The best order of 5 unequal parallel dipoles on a ring

5 classical particles move on a circle of radius 1: 1 of kind A (moment q = 1), 1 of kind B (moment q = 3), 1 of kind C (moment q = 4), 1 of kind D (moment q = 6) and 1 of kind E (moment q = 9). A pair at chord distance r adds qq′/r³. Find the order in the ground state, and enclose its energy E₀.

Bounds, including the cost of other orders, are rounded outwards (lower ones down, upper ones up), and the closest rival's energy down and its slack up. Percentages come from the printed bounds.

Clusters first. Each pair is best off diametrically opposite, which gives AB 1 × 0.375, AC 1 × 0.5, AD 1 × 0.75, AE 1 × 1.125, BC 1 × 1.5, BD 1 × 2.25, BE 1 × 3.375, CD 1 × 3, CE 1 × 4.5, DE 1 × 6.75. So E₀ ≥ 24.125. The sum of a triple's three such pair energies has the minimum (certified as below) ABC 3.387 (×1), ABD 4.675 (×1), ABE 6.537 (×1), ACD 5.805 (×1), ACE 8.111 (×1), ADE 11.163 (×1), BCD 10.221 (×1), BCE 13.866 (×1), BDE 18.242 (×1), CDE 21.446 (×1). Each pair lies in 3 triples, and dividing the total by 3 gives E₀ ≥ 34.48. The 5 clusters of 4, divided by 3, give 46.72.

In a fixed cyclic order a pair's angle θ stays between 0 and 2π, and with r = 2 sin(θ/2) its energy has a second derivative of at least (3/32)qq′. Under shifts δ with Σqδ = 0, the pairs' Taylor terms ½ × (3/32)qq′(δ − δ′)² add up to (69/64)Σqδ², as Σq = 23. So trial angles with net torques G (per radian) bound their whole order by E ≥ E_trial − Σ (16/69)G²/q. Take ADCBE at 0, 61, 141, 209.4, 292.5 degrees. For each later particle, a row gives the distance, the pair energy and the torque on that particle, each calculated from the angles.
A₁ | 1.015, 5.7366, 14.608 | 1.885, 0.59694, 0.317 | 1.935, 0.41437, −0.163 | 1.111, 6.56048, −14.728
D₂ | 1.286, 11.29585, 20.193 | 1.924, 2.52559, 1.072 | 1.801, 9.23774, −6.684
C₃ | 1.124, 8.44674, 18.643 | 1.938, 4.94232, 1.883
B₄ | 1.327, 11.56634, 19.576
particle | G | slack
A₁ | −0.034 | 0.00027
D₂ | 0.027 | 2.8×10⁻⁵
C₃ | −0.016 | 1.5×10⁻⁵
B₄ | −0.024 | 4.5×10⁻⁵
E₅ | 0.047 | 5.7×10⁻⁵
The rows' pair energies sum to 13.30839 + 23.05918 + 13.38906 + 11.56634. The minimum for ADCBE is therefore in [61.3225, 61.3230].

trial for ADCBE | lower | upper | gap/E₀
equal spacing | −2 | 65 | 109%
equilibrium rounded to 5° | 60.0 | 61.5 | 2.4%
equilibrium rounded to 1° | 61.11 | 61.34 | 0.38%
equilibrium rounded to 0.1° | 61.32254 | 61.32297 | 0.00070%
Measured from the final upper bound, the cluster bounds leave 61%, 44% and 24%.

The closest rival, ADBCE, taken at 0, 60.9, 135.8, 204.1, 292.6, has the torques −0.005, 0.083, 0.029, −0.062, −0.045, so it can't go below its energy less its slack, 61.449 − 0.001 = 61.448. Certifying all 12 orders (up to rotation and reflection) at their equilibria, in interval arithmetic, took 0.02 s.
rank | order | spacings, each to the nearest degree | E, at least
1 | ADCBE | 61, 80, 68, 83, 67 | 61.32295
2 | ADBCE | 61, 75, 68, 89, 67 | 61.449
3 | ACDBE | 55, 80, 76, 83, 67 | 61.471
4 | ABDCE | 50, 75, 80, 89, 66 | 61.864
5 | ACEBD | 54, 88, 83, 75, 59 | 61.878
6 | ACBDE | 54, 68, 75, 97, 66 | 62.102
7 | ABECD | 50, 82, 89, 80, 59 | 62.175
8 | ABCDE | 50, 67, 80, 97, 66 | 62.38
9 | ACBED | 54, 68, 83, 97, 59 | 62.39
10 | ABCED | 50, 67, 88, 97, 59 | 62.85
11 | ABEDC | 49, 82, 97, 79, 53 | 62.99
12 | ABDEC | 49, 74, 97, 87, 53 | 63.13
The first equilibrium's energy is at most 61.32296. So 61.32295 ≤ E₀ ≤ 61.32296, and the ground state is ADCBE. Any inequivalent order costs at least 0.12 more, about 0.20% of E₀.